The ground-state spin of spins 1 on a triangulated polyhedron with 12 vertices

All 12 sites have spin s = 1. H = Σ J Sᵢ·Sⱼ over 30 bonds:
J = 1 on the path 1–2–…–12, 1–3, 1–5, 1–6, 2–4, 2–5, 3–6, 4–6, 4–10, 4–11, 5–7, 5–10, 6–11, 7–9, 7–10, 7–11, 8–11, 8–12, 9–12, 10–12
Without diagonalizing, which total spin from 0 to 12 has the least energy E(S)? M is the total Sᶻ.

Bounds are rounded outwards (lower ones down, upper ones up). Differences and the percentage come from the printed bounds.

Lieb–Mattis fails on the loop 1–2–3–1, with its 3 antiferromagnetic bonds. A best collinear state turns 2, 6, 8, 10 down and frustrates 10 bonds, for an energy −30 + 2×10 = −10 and |M| = 4. Others tie with it at |M| = 0 and 2.

S(A) sums the spins on the sites A, and a ⊗ b → c gives the sizes of two spins and of their sum. In a coupled state Sᵢ acts as gᵢS(A) (projection theorem), with g = 1 at first. Joining A to B adds the energy K times the product S(A)·S(B), where K = Σ J gᵢgⱼ over the bonds between them:
  Align S(1,4,7,12) to 4: g = 1/4.
  Align S(2,6,8,10) to 4: g = 1/4.
  Align S(3,5,9,11) to 4: g = 1/4.
  S(1,4,7,12) with S(2,6,8,10), 4 ⊗ 4 → 4: product (20 − 20 − 20)/2 = −10, K = 10×1×(1/4)×(1/4) = 0.625, energy −6.25; g scales by 1/2 and 1/2.
  S(1,2,4,6,7,8,10,12) with S(3,5,9,11), 4 ⊗ 4 → 0: product (0 − 20 − 20)/2 = −20, K = 20×1×(1/8)×(1/4) = 0.625, energy −12.5.
So min E ≤ −6.25 − 12.5 = −18.75, with S = 0. A matrix-product state certifies E(0) ≤ −20.115. Any sector with a lower bound above that is out.

Split H − 3.5M into solvable pieces, whose minima add up to a lower bound. M′ is a piece's own M:
  0.25 S(1,2,3)² − M′ is least at spin 1: 0.25×2 − 1×1 = −0.5; likewise S(8,9,12)²
  0.25 S(1,2,5)² − M′ is least at spin 1: 0.25×2 − 1×1 = −0.5; likewise S(1,3,6)², S(2,3,4)², S(7,8,9)², S(8,11,12)² and S(9,10,12)²
  0.25 S(1,5,6)² − 0.5M′ is least at spin 0: 0.25×0 − 0.5×0 = 0; likewise S(2,4,5)², S(3,4,6)², S(7,8,11)², S(7,9,10)² and S(10,11,12)²
  0.25 S(4,5,10)² − 0.5M′ is least at spin 0: 0.25×0 − 0.5×0 = 0; likewise S(4,6,11)², S(4,10,11)², S(5,6,7)², S(5,7,10)² and S(6,7,11)²
Bonds in several pieces get their full J: 2×0.5 = 1 on 1–2, 1–5, 4–5, 4–10 (and bonds equivalent by symmetry). The pieces' fields total 3×1 + 0.5 = 3.5 on 1, 2, 3, 8, 9, 12; 1 + 5×0.5 = 3.5 on 4, 5, 6, 7, 10, 11. Subtract the squares' s(s+1) terms, 30. The sum is −2×0.5 − 6×0.5 − 30 = −34, so at M = S, E(S) ≥ −34 + 3.5S. That reaches −20.115 at S ≈ 3.97, and excludes S ≥ 4.

A moment bound minimizes ⟨H⟩ requiring only ⟨O†O⟩ ≥ 0 for spin polynomials O of a given degree (at degree 3, scalars and vectors on connected sites), and that S² acts as S(S+1) in the moments used. Optimality adds two facts about a sector's lowest state: ⟨[H, Sᵢ·Sⱼ×Sₖ]⟩ = 0, and ⟨[O, [H, O]]⟩ ≥ 0 for O = Σ c Sᵢ·Sⱼ. Certified bounds on E(S) (costs are for S = 0), with a dash where one wasn't run:
S | multiplets | degree 1 (10 moments, <0.1 s) ≥ | degree 2 (232, 0.1 s) ≥ | + optimality (232, 0.2 s) ≥ | + degree 3 (2303, 10 s) ≥ | trial ≤
0 | 4213 | −30.001 | −20.553 | −20.506 | −20.175 | −20.115
1 | 11,298 | −29.429 | −19.965 | −19.920 | −19.619 | −19.491
2 | 15,026 | −28.284 | −18.782 | – | – | –
3 | 14,938 | −26.564 | −16.993 | – | – | –
4 | 12,078 | −24.264 | −14.583 | – | – | –
The spins not listed are already excluded.

Degree 1 removes none; degree 2 removes S = 1, 2 and 3. E(0) is enclosed to 0.06 (0.30% of 20.115). So the ground state has S = 0. The lowest level of another spin lies between −19.619 + 20.115 = 0.496 and −19.491 + 20.175 = 0.684 higher. In H − hM, no higher spin crosses before h = 0.496.

Uncertified, symmetrized ⟨Sᵢ·Sⱼ⟩ at S = 0 in the last relaxation (trial state in brackets), for one bond of each symmetry class: −0.76 (−0.76) on 1–2, −0.69 (−0.68) on 1–5, −0.63 (−0.63) on 4–5, −0.60 (−0.60) on 4–10.